The 4fδ level of CaH²⁰⁺ at R = 1 bohr

An electron in ℝ³ has H = −½Δ − 20/r_A − 1/r_B in atomic units, with A and B fixed 1 apart. In ξ = r_A+r_B and η = r_B−r_A, 4fδ has axial angular momentum m = 2, no node in ξ and one node in η. We enclose the 4fδ eigenvalue E.

Bounds are rounded outwards (lower ones down, upper ones up). Gaps and percentages come from the printed numbers, unless stated otherwise.

At R = 0 the level is the 4f state of charge 21, at −441/32. 3dδ and 4fδ never cross, so at large R they end at −200/9 (n = 3 on A) and −25/2 (n = 4 on A), 4fδ with parabolic numbers n₁ = 0, n₂ = 1.

With E = −2p², 2r_Ar_B(H−E) splits into
X = −∂(ξ²−1)∂ + 4/(ξ²−1) + p²(ξ²−1) − 21ξ on ξ > 1 and Y = −∂(1−η²)∂ + 4/(1−η²) + p²(1−η²) − 19η on |η| < 1.
Let α be X's lowest eigenvalue, and β Y's second. Both grow with p, and they cancel at the p of 4fδ. So any p and λ with α ≥ λ ≥ −β prove E ≥ −2p², and the reverse inequalities prove the reverse.

For a lower bound take p = 2.61 and λ = −15.4, and put ν = 21/2p = 350/87 and x = 5.22(ξ−1). Expand in Laguerre functions, f = x e^(−x/2) Σ cₖLₖ⁽²⁾(x), whose squared norms go as the binomials C(k+2,2). X is the diagonal 10.44(k+3/2) − ν(ν−1) − 21, plus D†D with D = x d/dx + x/2 − 263/87, minus 10.44/(x+10.44). D†D is a sum of squares that link neighbouring k. The last term is −1 plus more squares, since f²x/(x+10.44) is the minimum of (f−d)² + xd²/10.44 over a second series d with coefficients dₖ. Dropping the squares that reach k ≥ 2 can only lower X + 15.4. It leaves a diagonal tail ≥ 17.7 and this form, exact in the proof and rounded here:
−3.101c₀² + 22.02c₁² + (2.023c₀ + 3c₁)² + (c₀ − d₀)² + 3(c₁ − d₁)² + 0.2874(d₀ − d₁)².
Gaussian elimination, here and below on the exact form, gives the pivots 1.29 (d₀), 1.21 (c₀), 3.18 (d₁), 2.57 (c₁). Each negative one counts an eigenvalue under λ, and with no negative pivot, α ≥ −15.4.

On series Σ (2l+1)uₗPₗ⁽²⁾(η) of associated Legendre functions, Y − 15.4 has the form Σ C(l+2,4)[(2l+1)(l²+l−34.4)uₗ² + 19(l+3)(uₗ−uₗ₊₁)² + 6.8121(l+3)(l+4)(uₗ−uₗ₊₂)²/(2l+3)]. Dropping the squares that reach l ≥ 9 leaves a tail ≥ 55.6 and this symmetric 7×7 band matrix:
l | diagonal | to l+1 | to l+2 | pivot
2 | −17.81 | −95 | −29.19 | −17.8
3 | 39.95 | −570 | −158.9 | 547
4 | 1170 | −1995 | −520.2 | 904
5 | 7100 | −5320 | −1320 | 2107
6 | 27587 | −11970 | −2861 | 7006
7 | 78054 | −23940 | – | 40377
8 | 161033 | – | – | 136823
With one negative pivot, β ≥ 15.4 and E ≥ −2(2.61)² ≥ −13.63.

For an upper bound keep every square, but set the coefficients with k ≥ 2 or l ≥ 9 to zero, which can only raise α and β. At p = 2.58, λ = −15.5 and ν = 175/43, X + 15.5 gives
−3.513c₀² + 20.42c₁² + (2.070c₀ + 3c₁)² + 3(1.070c₁)² + (c₀ − d₀)² + 3(c₁ − d₁)² + 0.2907(d₀ − d₁)² + 1.163d₁²,
which is about −1.3 at (d₀, c₀, d₁, c₁) = (4, 5, 0, −1), so α < −15.5. Y − 15.5 gives Σ C(l+2,4)[(2l+1)(l²+l−34.5)uₗ² + 19(l+3)(uₗ−uₗ₊₁)² + 6.6564(l+3)(l+4)(uₗ−uₗ₊₂)²/(2l+3)]:
l | diagonal | to l+1 | to l+2 | pivot
2 | −18.97 | −95 | −28.53 | −19.0
3 | 32.82 | −570 | −155.3 | 509
4 | 1144 | −1995 | −508.3 | 828
5 | 7028 | −5320 | −1290 | 1527
6 | 27419 | −11970 | −2796 | −1623
7 | 83262 | −23940 | – | 272267
8 | 214212 | – | – | 218880
With 2 negative pivots, β < 15.5 and E < −13.31.

Keeping N Laguerre and L Legendre terms, and tuning p, gives these bounds on E. The spreads are the distances between the two bounds on α, and on β, at the true p.
N | L | α spread | β spread | lower | upper | gap/(−E) | time
0 | 0 | – | – | −53.7 | none | – | 6 ms
2 | 3 | 0.1 | 7 | −17.8 | −12.1 | 42% | 7 ms
2 | 5 | 0.1 | 1 | −14.34 | −13.38 | 7.1% | 6 ms
2 | 7 | 0.1 | 0.009 | −13.512 | −13.438 | 0.55% | 7 ms
3 | 7 | 3×10⁻⁶ | 0.009 | −13.4625 | −13.4566 | 0.044% | 6 ms
3 | 9 | 3×10⁻⁶ | 2×10⁻⁵ | −13.456955 | −13.456941 | 0.00010% | 6 ms
4 | 11 | 2×10⁻⁸ | 1×10⁻⁸ | −13.456942503 | −13.456942483 | 1.5×10⁻⁷% | 8 ms
The first row, with no squares, solves 6p + 10.5/p − 110.25/p² = 29. With long cuts but one whole group of squares omitted, the bound is −30.5 without 19(1−η) (127% too low), −18.5 without p²(1−η²) (37% too low), −15.2 without D†D (13% too low) and −13.63 without the differences of the dₖ (1.3% too low).

Uncertified, the eigenfunctions of X and Y for 4fδ have ⟨ξ⟩ = 1.813, ⟨ξ²⟩ = 3.481, ⟨η⟩ = 0.241 and ⟨η²⟩ = 0.242. So ⟨1/r_A⟩ = 2(1.813 + 0.241)/(3.481 − 0.242) = 1.27, ⟨1/r_B⟩ = 2(1.813 − 0.241)/(3.481 − 0.242) = 0.971. Their unrounded values give ⟨−½Δ⟩ = 12.9 and, by the virial theorem, dE/dR = 0.58.

Going through the united atom's n = 4 shell, cuts that reach a gap of 0.01% before rounding give:
level | ξ, η nodes | p | N | L | E
4sσ | 3, 0 | 2.6 | 5 | 8 | [−13.028, −13.026]
4pσ | 2, 1 | 2.6 | 4 | 9 | [−13.183, −13.182]
4pπ | 2, 0 | 2.6 | 5 | 7 | [−13.094, −13.093]
4dσ | 1, 2 | 2.6 | 4 | 10 | [−13.536, −13.535]
4dπ | 1, 1 | 2.6 | 4 | 9 | [−13.309, −13.308]
4dδ | 1, 0 | 2.6 | 3 | 7 | [−13.182, −13.180]
4fσ | 0, 3 | 2.7 | 4 | 10 | [−14.677, −14.675]
4fπ | 0, 2 | 2.6 | 3 | 9 | [−13.776, −13.774]
4fδ | 0, 1 | 2.6 | 3 | 8 | [−13.458, −13.456]
4fφ | 0, 0 | 2.6 | 3 | 7 | [−13.290, −13.289]
This proves 4fσ < 4fπ < 4dσ < 4fδ < 4dπ < 4fφ < (4pσ, 4dδ, overlapping) < 4pπ < 4sσ.